A trapped atom with Weyl spin–orbit coupling

A spin-½ particle in three continuum dimensions has H = ½p² + ½r² + 1.5σ·p + 0.1σ·L, with Pauli matrices σ and ħ = m = 1. Enclose E, the second level of total angular momentum J = 1/2.

Bounds, including intermediate ones, are rounded outwards (lower ones down, upper ones up). Relative gaps and percentages come from the printed numbers.

The oscillator states (n, ℓ) in this sector have ℓ = 0 or 1, and energy 2n + ℓ + 3/2. On them σ·L = 0 and −2. The term in σ·p joins (n, 0) to (n, 1), with the squared element 2.25(n + 3/2), and (n, 1) to (n + 1, 0), with 2.25(n + 1). The sector is a chain with energies aᵢ and bonds bᵢ from i to i + 1:
i | n, ℓ | aᵢ | bᵢ²
0 | 0, 0 | 1.5 | 3.375
1 | 0, 1 | 2.3 | 2.25
2 | 1, 0 | 3.5 | 5.625
3 | 1, 1 | 4.3 | 4.5
4 | 2, 0 | 5.5 | 7.875
5 | 2, 1 | 6.3 | 6.75
6 | 3, 0 | 7.5 | 81/8
7 | 3, 1 | 8.3 | 9
8 | 4, 0 | 9.5 | 99/8
9 | 4, 1 | 10.3 | 11.25
10 | 5, 0 | 11.5 | 14.625
11 | 5, 1 | 12.3 | 13.5
12 | 6, 0 | 13.5 | 16.875
13 | 6, 1 | 14.3 | 15.75

Cutting the chain gives upper bounds. For lower bounds, Cauchy–Schwarz trades each bond b of the tail for shifts −w and −b²/w of its two sites. If the tail then stays above ε, there are at most as many levels below ε as negative pivots dᵢ = aᵢ − ε − bᵢ²/dᵢ₊₁.

Keep 6 sites, with w alternating between 1.4 and 1.7 from b₅ on. Site 6 becomes 7.5 − 1.7 − 6.75/1.4 ≥ 0.978, and site 7 becomes 8.3 − 1.4 − (81/8)/1.7 ≥ 0.944. Every two sites these rise by 0.39 and 0.68. At ε = 0.867:
  d₅ = 5.433 − 1.4 ≈ 4.033
  d₄ = 4.633 − 7.875/4.033 ≈ 2.6803593
  d₃ = 3.433 − 4.5/2.6803593 ≈ 1.7541206
  d₂ = 2.633 − 5.625/1.7541206 ≈ −0.573735
  d₁ = 1.433 + 2.25/0.573735 ≈ 5.3547
  d₀ = 0.633 − 3.375/5.3547 ≈ 0.0027
With one negative pivot, E ≥ 0.867. The plain cut at ε = 0.959 has
  d₅ = 5.341
  d₄ = 4.541 − 7.875/5.341 ≈ 3.066557
  d₃ = 3.341 − 4.5/3.066557 ≈ 1.873556
  d₂ = 2.541 − 5.625/1.873556 ≈ −0.46131
  d₁ = 1.341 + 2.25/0.46131 ≈ 6.2184
  d₀ = 0.541 − 3.375/6.2184 ≈ −0.0017
With two negative pivots, E ≤ 0.959.

Keep 12 sites, with w alternating between 1.3 and 1.4 from b₁₁ on. Site 12 becomes 13.5 − 1.4 − 13.5/1.3 ≥ 1.7153846, and site 13 becomes 14.3 − 1.3 − 16.875/1.4 ≥ 0.9464285. Every two sites these rise by 0.27 and 0.39. At ε = 0.8718313:
  d₁₁ = 11.4281687 − 1.3 ≈ 10.1281687
  d₁₀ = 10.6281687 − 14.625/10.1281687 ≈ 9.1841762
  d₉ = 9.4281687 − 11.25/9.1841762 ≈ 8.2032358
  d₈ = 8.6281687 − (99/8)/8.2032358 ≈ 7.1196176
  d₇ = 7.4281687 − 9/7.1196176 ≈ 6.1640559
  d₆ = 6.6281687 − (81/8)/6.1640559 ≈ 4.9855814
  d₅ = 5.4281687 − 6.75/4.9855814 ≈ 4.0742644
  d₄ = 4.6281687 − 7.875/4.0742644 ≈ 2.6953045
  d₃ = 3.4281687 − 4.5/2.6953045 ≈ 1.7585985
  d₂ = 2.6281687 − 5.625/1.7585985 ≈ −0.57040107
  d₁ = 1.4281687 + 2.25/0.57040107 ≈ 5.3727616
  d₀ = 0.6281687 − 3.375/5.3727616 ≈ 0.00000012
With one negative pivot, E ≥ 0.8718313. The plain cut at ε = 0.8718359 has
  d₁₁ = 11.4281641
  d₁₀ = 10.6281641 − 14.625/11.428164 ≈ 9.348431
  d₉ = 9.4281641 − 11.25/9.348431 ≈ 8.2247536
  d₈ = 8.6281641 − (99/8)/8.2247536 ≈ 7.12355976
  d₇ = 7.4281641 − 9/7.12355976 ≈ 6.16475082
  d₆ = 6.6281641 − (81/8)/6.16475082 ≈ 4.98576195
  d₅ = 5.4281641 − 6.75/4.98576195 ≈ 4.07430885
  d₄ = 4.6281641 − 7.875/4.07430885 ≈ 2.69532094
  d₃ = 3.4281641 − 4.5/2.69532094 ≈ 1.75860411
  d₂ = 2.6281641 − 5.625/1.75860411 ≈ −0.57039547
  d₁ = 1.4281641 + 2.25/0.57039547 ≈ 5.3727957
  d₀ = 0.6281641 − 3.375/5.3727957 ≈ −0.00000049
With two negative pivots, E ≤ 0.8718359.

In exact arithmetic, with gaps relative to the oscillator energy 1:
sites | first w | lower | upper | relative gap | seconds
2 | 1.6 | −0.1 | 3.8 | 3.9 | 0.03
3 | 2.9 | 0.3 | 2.7 | 2.4 | 0.03
4 | 1.8 | 0.79 | 1.50 | 0.71 | 0.03
5 | 2 | 0.85 | 1.14 | 0.29 | 0.04
6 | 1.4 | 0.867 | 0.959 | 0.092 | 0.04
8 | 1.3 | 0.8715 | 0.8781 | 0.0066 | 0.03
10 | 1.3 | 0.87181 | 0.87205 | 2.4e-4 | 0.04
12 | 1.3 | 0.8718313 | 0.8718359 | 4.6e-6 | 0.03
15 | 1.4 | 0.8718317170 | 0.8718317224 | 5.4e-9 | 0.03

The eigenstate's weights on sites 0 to 11 are about 0.20431, 0.02389, 0.16519, 0.30046, 0.18611, 0.08829, 0.02398, 0.00639, 0.00113, 2.1e-4, 2.8e-5 and 3.9e-6 (uncertified). Second-order perturbation theory from site 1 gives 2.3 + 3.375/0.8 − 2.25/1.2 ≈ 4.644, which is above the best upper bound by 377% of 1.

The lowest level at four values of J:
J | without σ·p | lower | upper
1/2 | 1.5 | −0.40844 | −0.40843
3/2 | 2.6 | 0.09532 | 0.09533
5/2 | 3.7 | 0.68253 | 0.68254
7/2 | 4.8 | 1.32004 | 1.32005
Of these, J = 1/2 is the lowest.